Saturation field of competing exchange on a modulated honeycomb lattice, J = (1, −1, 0.6)

Spins 1/2 sit on an infinite honeycomb lattice with a periodic pattern of couplings. Its 2D cell has eight sites (A1 to A6, B1, B2), and B1(−1,1) is B1 shifted by (−1,1) cells. Each cell's twelve bonds form three symmetry classes:
class 1, J₁ = 1: A1–A3, A2–A4, A5–A6 (making dimers)
class 2, J₂ = −1: A1–A2, A3–A6, A4–A5 (making dimers)
class 3, J₃ = 0.6: A1–B2, A2–B1, A3–B1(−1,1), A4–B2(0,−1), A5–B1(−1,0), A6–B2(−1,0) (making three-arm stars)
H = Σ J Sᵢ·Sⱼ − h Σ Sᶻᵢ counts each bond once, with ħ = 1. Bound h*, the least h at which the fully polarized state is a ground state.

Bounds are rounded outwards (lower ones down, upper ones up). Gaps and percentages come from the printed bounds.

Let p₁, p₂, p₃ average the singlet projector Π = 1/4 − S·S by class, and n average ν = 1/2 − Sᶻ. A cell's energy exceeds the polarized state's by −3p₁ + 3p₂ − 3.6 p₃ + 8hn. Since 0 ≤ Πᵢⱼ ≤ νᵢ + νⱼ, and the antiferromagnetic couplings sum to 1.6 at A1 and 1.8 at B1, h* ≤ 1.8.

Give a magnon, or one flipped spin, the amplitudes u = −2, −2, 3, 0, −2, 2, 4, 0 on A1, A2, A3, A4, A5, A6, B1, B2, changing sign with each step along the second axis. A bond's Π is then (Δu)²/2, and by class Σ(Δu)² is 2² + 4² + 5² = 45, 1² + 2² = 5 and 2 × 2² + 2 × 6² + 7² = 129. So h* ≥ (45 − 5 + 0.6 × 129)/(2 × 41) = 587/410 > 1.431.

Each of these optimized states lies below the polarized one for h under its entry, by interval arithmetic.
state | h* ≥
one magnon, with Bloch phases (120°, −120°) per cell | 1.447
24 unentangled spins, repeated by (1,1) (1,−2), with n = 0.06 | 1.350
one 16-site cluster, repeated by (1,0) (1,−2), with n = 0.13 | 1.351
one 16-site and one 8-site cluster joined by six 4-site gates, repeated by (1,1) (1,−2), with n = 0.15 | 1.360
A search for compact bound states of two, three or four magnons found none that beats one magnon.

Spread the coefficients of −3p₁ + 3p₂ − 3.6 p₃ + 8hn over a cluster to make an operator W, perhaps with added terms whose weights cancel over equivalent places. If W ≥ 0, then summing its symmetry copies shows that no state lies below the polarized one, so h* ≤ h. Here are six of 50 clusters tried with tuned weights, each the best trade-off of bound and simplicity in its size range, except V, picked as a weaker contrast:
I, a hexagon: A1, A2, B1, A5(1,0), A6(1,0), B2
II, a hexagon with two of its six neighbours: A1, A2, B1, A5(1,0), A6(1,0), B2, A3(1,0), A4(1,0)
III, a hexagon with two of its six neighbours and two further sites: A1, A2, B1, A5(1,0), A6(1,0), B2, A3, A4, A5, A6
IV, a class-2 bond with its four neighbours and six further sites: A1, A2, A3, A4, B1, B2, A5, A6, A5(1,0), A6(1,0), B2(0,−1), B1(−1,1)
V, a hexagon with its six neighbours: A1, A2, A4, A5, A6, A3, B1, B2, B1(−1,0), B2(−1,0), B2(0,−1), B1(−1,1)
VI, a class-2 bond with its four neighbours and eight further sites: A1, A2, A3, A4, B1, B2, A5, A6, A5(1,0), A6(1,0), B2(0,−1), B1(−1,1), B1(−1,0), B2(−1,0)
The table has the best h at which a search by Newton's method certified each, to 0.001, with the number of free weights in brackets.
cluster | sites | equal weights | tuned weights | added pair terms | added three-site terms | gap relative to 1.447 | seconds
I | 6 | 2.393 | 1.536 (2) | 1.536 (4) | none free | 6.2% | 0.7
II | 8 | 3.114 | 1.536 (4) | 1.536 (10) | 1.536 (14) | 6.2% | 0.9
III | 10 | 1.909 | 1.503 (7) | 1.456 (23) | 1.455 (53) | 0.55% | 3
IV | 12 | 1.850 | 1.503 (9) | 1.450 (39) | not run | 0.21% | 6
V | 12 | 1.570 | none free | 1.450 (2) | not run | 0.21% | 2
VI | 14 | 1.829 | 1.503 (11) | 1.450 (63) | not run | 0.21% | 47

At h = 1.51, number the sites of III from 1 to 10 and share out these weights evenly:
Π, class 1, total −3: −1.23 over 1–7, 2–8; −1.16 over 4–5; −0.61 over 9–10
Π, class 2, total 3: 1.77 over 1–2; 1.23 over 7–10, 8–9
Π, class 3, total −3.6: −1.8 over 1–6, 2–3; −1.8 over 3–4, 5–6
ν, A sites, total 9.06: 2.83 over 1, 2; 4.09 over 4, 5; 1.07 over 7, 8; 1.07 over 9, 10
ν, B sites, total 3.02: 3.02 over 3, 6
With 1 to 6 flipped spins, W's lowest levels are 0.0057, 0.037, 0.15, 0.42, 0.93, 1.9, and no other sector of flipped spins goes below the least of them. Interval Cholesky factorization proves W ≥ 0.0057 outside the polarized state, where it vanishes, so h* ≤ 1.51. The table's 1.503 comes from a separate certificate at that h, with the weights tuned to seven decimals.

The best upper bound is the table's entry for IV with added pair terms, whose certificate isn't printed. So 1.447 ≤ h* ≤ 1.450. Cluster IV closes 99% of the distance from 1.8 to 1.447.